Two spin-½ fermions in a triple well, in one dimension

Two spin-½ fermions (ħ = m = 1) move in the continuum on the whole line, in the potential v(x) = −4/cosh²(x + 3) − 5/cosh²(x) − 4/cosh²(x − 3). They have the softened dipolar repulsion w(r) = 0.5/(r² + 1)^(3/2). E is the lowest singlet, and E′ the lowest triplet.

Bounds, including those on v, orbital energies and Onsager's cost, are rounded outwards (lower ones down, upper ones up). Tabulated gaps and the percentage recovered come from the printed numbers.

Cutting the line at ±7 with Neumann conditions can only lower E, and v ≥ −0.006 outside. With one or two particles out there, their repulsion dropped and the rest bounded as below, the energy is at least −3.777 − 0.006 = −3.783 or −2 × 0.006 = −0.012. So a lower bound for |x| < 7 holds on the whole line, up to −3.783.

Inside the cuts, orbitals 1 to 5 have energies of at least −3.777, −2.909, −2.899, −1.792, −1.191. Dropping w gives E ≥ −2 × 3.777 = −7.554.

Onsager: w is positive definite, so the two particles with countercharges 0, 1.5 and 0 at −3, 0 and 3 have energy ≥ 0, self-terms included. In place of their repulsion, v gains 1.5w(|x|), at a cost of ½(2 + 0² + 1.5² + 0²)w(0) ≤ 1.063. The new levels inside the cuts give E ≥ −2 × 3.193 − 1.063 = −7.449, recovering 31% of w's effect (about 0.340).

A preliminary trial state gives E ≤ −7.21. Bazley's inequality w ≥ P[P(w + c)⁻¹P]⁻¹P − c holds for any projection P and shift c > 0. If P keeps the orbital products with energy under the cutoff −7.21 + c, all others stay at or above −7.21, and a finite matrix gives the bound. For the orbitals (1,1) alone, ⟨w⟩ ≈ 0.343 would become 1/1.2204 − 0.5 ≈ 0.319 at c = 0.5. The cutoff −6.71 keeps one singlet and gives −7.233. The best trial state's main configurations in the first eight orbitals have these uncertified weights.
orbitals | energy | in that matrix's lowest state | in the best trial state
(1,1) | −2 × 3.777 = −7.554 | 1.0000 | 0.9964
(1,3) | −3.777 − 2.899 = −6.676 | left out | 0.0026
(1,5) | −3.777 − 1.191 = −4.968 | left out | 0.0004
(4,4) | −2 × 1.792 = −3.584 | left out | 0.0002
all others | – | under 0.0005 | 0.0004

Rayleigh–Ritz with walls at ±7 gives upper bounds, and gaps are relative to w's effect, 0.340.
c | cutoff | Neumann states | lower | upper | gap | time
0.5 | −6.71 | 1 | −7.233 | −7.208 | 7.4% | 30 ms
1 | −6.21 | 3 | −7.224 | −7.210 | 4.1% | 40 ms
3 | −4.21 | 11 | −7.2158 | −7.2114 | 1.3% | 40 ms
5 | −2.21 | 33 | −7.21467 | −7.21366 | 0.30% | 40 ms
10 | 2.79 | 114 | −7.21434 | −7.21419 | 0.044% | 50 ms
30 | 22.79 | 442 | −7.2143057 | −7.2143029 | 0.00082% | 0.24 s
With fewer states, Neumann cuts at ±4 give −7.216 inside and −5.464 outside, and walls there give −7.213. Neumann cuts at ±5 give −7.215 inside and −4.061 outside, and walls there give −7.214. Altogether −7.2143057 ≤ E ≤ −7.2143029. Even without w, the enclosures of the orbital energies would leave a gap of 1.2×10⁻⁶.

The same method encloses the other state.
state | bound without w (inside the cuts) | main orbitals and weight | lower | upper | minus E
lowest triplet | −6.686 | (1,2), over 99% | −6.660731 | −6.660712 | [0.5535719, 0.5535937]

Other repulsions give:
w | E | E′ − E
0.05/(r² + 1)^(3/2) | [−7.51802, −7.51801] | [0.83547, 0.83550]
0.125/(r² + 1)^(3/2) | [−7.46676, −7.46675] | [0.78790, 0.78792]
0.25/(r² + 1)^(3/2) | [−7.38186, −7.38185] | [0.70910, 0.70912]
0.75/(r² + 1)^(3/2) | [−7.05065, −7.05063] | [0.40172, 0.40175]